Casimir inequalities for a spin-(½, 3/2, ½) Heisenberg strip with three sites, one triangle and one pendant spin per cell

Each cell n ∈ ℤ has spins aₙ, bₙ and cₙ of lengths ½, 3/2 and ½ (ħ = 1), and

H = Σₙ [4 (aₙ·bₙ + aₙ·aₙ₊₁) + aₙ·cₙ + cₙ·aₙ₊₁].

Bound the ground-state energy per cell, e, in exact rationals by adding angular momenta.

Bounds and percentage ranges are rounded outwards (lower ends down, upper ends up), but a fraction's decimal after ≈ is rounded to the nearest. The gap and percentages come from the printed bounds.

Averaged over n, let x = ⟨aₙ·bₙ⟩, y = ⟨aₙ·cₙ + cₙ·aₙ₊₁⟩/2 and z = ⟨aₙ·aₙ₊₁⟩, so that e = 4x + 2y + 4z. A block here is two groups of spins, with one coupling inside each and one between them. The pairs in a group of total length A add up to [A(A + 1) − Σs(s + 1)]/2, and groups of lengths A ≥ B have a scalar product in [−B(A + 1), AB]. A block's lowest level, averaged over its images under the lattice's symmetries, is a linear inequality on the means, and a linear program combines these.

Single bonds give x ≥ −5/4, y ≥ −3/4 and z ≥ −3/4, so e ≥ −5 − 3/2 − 3 = −19/2 = −9.5.

Blocks of three spins:
- a₁·(b₁ + a₂) ≥ −½×(2 + 1), so x + z ≥ −3/2 (the last optimum had −2).
- (a₁ + c₁ + a₂)² ≥ 3/4 (spin ½ or more) puts its three pairs' sum at or above (3/4 − 3×3/4)/2, so 2y + z ≥ −3/4 (was −9/4).
Then e = x + 3(x + z) + (2y + z) ≥ −5/4 − 9/2 − 3/4 = −13/2 = −6.5. An optimal point is x = −5/4, y = −1/4, z = −1/4. Such blocks of four, five or six gain nothing in x, y and z alone.

Bring in the uncoupled p = ⟨bₙ·cₙ + cₙ·bₙ₊₁⟩/2 and q = ⟨aₙ·bₙ₊₁ + bₙ·aₙ₊₁⟩/2, which must cancel in the end:
- With b₁ + c₁ + a₂ of length ½, 3/2 or 5/2, 5 a₁·(b₁ + c₁ + a₂) + b₁·c₁ + b₁·a₂ + c₁·a₂ is at least −15/4 − 9/4 = −6, −25/4 − 3/4 = −7 or −35/4 + 7/4 = −7, so 5x + 6y + 5z + p + q ≥ −7.
- With c₁ + a₂ of length 0 or 1, −2 b₁·(c₁ + a₂) + 3 c₁·a₂ is at least 0 − 9/4 = −9/4 or −3 + 3/4 = −9/4, so 3y − 2p − 2q ≥ −9/4.
Then e = (4/15)(5x + 6y + 5z + p + q) + (8/3)(x + z) + (2/15)(3y − 2p − 2q) ≥ −28/15 − 4 − 3/10 = −37/6 ≈ −6.1667. An optimal point is x = −5/4, y = −1/12, z = −1/4, p = 1/4, q = 3/4.

All two-group blocks of up to six among seven consecutive spins (ordered a₁, b₁, c₁, a₂, …), with 13 unknowns, give e ≥ −6.1613 from 9 inequalities, a separate certificate that is not printed. The uncoupled p and q were picked with hindsight, by trying subsets of the means in this program's certificate.

From above, take products of blocks in which two groups at full length are coupled to their least total spin. The projection theorem gives the moments, and a bond between blocks has their product. Periods of 1, 2 and 3 cells were searched.
- Single spins, repeated every two cells: point a₁, b₂, c₂ up and b₁, c₁, a₂ down. Then x = −3/4, y = (2×1/4 − 2×1/4)/4 = 0 and z = −1/4, so e ≤ −4.
- Pairs, repeated every two cells: couple b₁ with a₁ to total spin 1, pointing up, so that ⟨a₁·b₁⟩ = −5/4, ⟨bᶻ₁⟩ = 5/4 and ⟨aᶻ₁⟩ = −1/4; likewise b₂ with a₂, pointing down; point c₁, c₂ up. Then x = −5/4, y = (2×1/8 − 2×1/8)/4 = 0 and z = −1/16, so e ≤ −21/4 = −5.25.
- Up to five spins: nothing lower was found.

Numerically, locally translation-invariant density matrices on 9 spins certify e ≥ −5.719 (2 s for the best cluster tried), and a matrix-product state of bond dimension 32 certifies e ≤ −5.669 (1 s). The gap between the rational bounds −6.1613 (from all two-group blocks) and −21/4 is 0.911, about 16% of |e| ≈ 5.669. By the numerical bounds, the rational lower bound's own error is 48 to 55% of that gap.

The matrix-product state has x = −1.184, y = −0.053, z = −0.207, p = 0.152 and q = 0.562 (uncertified). Its excess over −37/6 is the sum of each inequality's slack times its multiplier:

inequality | slack | multiplier | product
5x + 6y + 5z + p + q ≥ −7 | 0.441 | 4/15 | 0.118
x + z ≥ −3/2 | 0.109 | 8/3 | 0.291
3y − 2p − 2q ≥ −9/4 | 0.663 | 2/15 | 0.088

These products, from the rounded means, add up to 0.497.

With coupling J on the x and z bonds, e = Jx + 2y + Jz. Keep to coupled pairs. Other blocks then matter too:
- c₁·(a₁ + a₂) ≥ −½×(1 + 1), so y ≥ −1/2.
- a₂·(c₁ + b₂ + c₂) ≥ −½×(5/2 + 1), so x + 2y ≥ −7/4.

J | optimal x, y, z | e ≥
0 to 1/2 | −3/4, −1/2, 1/4 | −1 − (1/2)J
1/2 to 8 | −5/4, −1/4, −1/4 | −1/2 − (3/2)J